Anticommutation bounds for Ising bonds with mixed axes on a 10-site fragment of the face-centred cubic lattice

With Pauli matrices X, Y, Z on 10 sites, H is the sum of
−XᵢXⱼ on i–j = 1–3, 2–6, 3–5, 3–7, 4–5, 4–6, 4–7, 4–8, 4–10, 5–7, 5–9, 5–10, 6–10, 7–9, 7–10, 8–10
−2ZᵢZⱼ on i–j = 3–9, 6–8
Bound its lowest eigenvalue E₀.

Bounds, including those on the stars' eigenvalues, are rounded outwards (lower ones down, upper ones up). Percentages come from the printed bounds.

The 18 terms alone give E₀ ≥ −16×1 − 2×2 = −20. If strings P anticommute in pairs, (Σ cP)² = Σ c². Split H into such groups, and add up their minima:
  −X₁X₃ − 2Z₃Z₉ ≥ −√5
  −X₂X₆ − 2Z₆Z₈ ≥ −√5
  the 14 terms left, one by one, ≥ −14
So E₀ ≥ −2×√5 − 14×1 ≥ −18.473.

Halving some terms between two groups does better:
  −X₅X₉ − Z₃Z₉ ≥ −√2
  −X₆X₁₀ − Z₆Z₈ ≥ −√2
  −X₇X₉ − Z₃Z₉ ≥ −√2
  −X₈X₁₀ − Z₆Z₈ ≥ −√2
  the 12 terms left, one by one, ≥ −12
So E₀ ≥ −12×1 − 4×√2 ≥ −17.657.

Or split H into stars, each with half of each of one site's bonds. Their lowest eigenvalues are at least −0.5 for {1,2}, −1.803 for {3,6}, −2.5 for {4,5,7,10} and −1.415 for {8,9}, so E₀ ≥ −17.436.

From above, take a stabilizer state with X₁X₃ = X₂X₆ = X₃X₅ = X₃X₇ = X₄X₅ = X₄X₆ = X₄X₈ = X₄X₁₀ = X₅X₉ = +1. Then X₄X₇ = X₃X₅·X₃X₇·X₄X₅ = +1, X₅X₇ = X₃X₅·X₃X₇ = +1, X₅X₁₀ = X₄X₅·X₄X₁₀ = +1, X₆X₁₀ = X₄X₆·X₄X₁₀ = +1, X₇X₉ = X₃X₅·X₃X₇·X₅X₉ = +1, X₇X₁₀ = X₃X₅·X₃X₇·X₄X₅·X₄X₁₀ = +1 and X₈X₁₀ = X₄X₈·X₄X₁₀ = +1. The other 2 terms average 0, as each anticommutes with one of these (Z₃Z₉ with X₁X₃, Z₆Z₈ with X₂X₆). So E₀ ≤ −16×1 = −16.

Diagonalization certifies −16.77033 ≤ E₀ ≤ −16.77032. Relative to that upper bound, the groups are 5.3% off, the stars 4.0% and the stabilizer state 4.6%. A moment bound minimizes ⟨H⟩ requiring only ⟨O†O⟩ ≥ 0, for O in the span of 1 and:
  the 30 single Paulis (19 moments after symmetry): no gain over −20
  the 18 terms, knowing only which anticommute (Lovász): E₀ ≥ −16.77033, <0.001% off
  the terms, with their true products (33 moments): E₀ ≥ −16.77033, <0.001% off
  + all strings on a site or bond (63 moments): E₀ ≥ −16.77033, <0.001% off
  + products of touching terms (97 moments, 0.1 s): E₀ ≥ −16.77033, <0.001% off
  + products of any two terms (205 moments, 0.5 s): E₀ ≥ −16.77033, <0.001% off

Uncertified means of each type of term:
term | Lovász | last relaxation | a ground state
XX | 0.955 | 0.955 | 0.955
ZZ | 0.371 | 0.371 | 0.371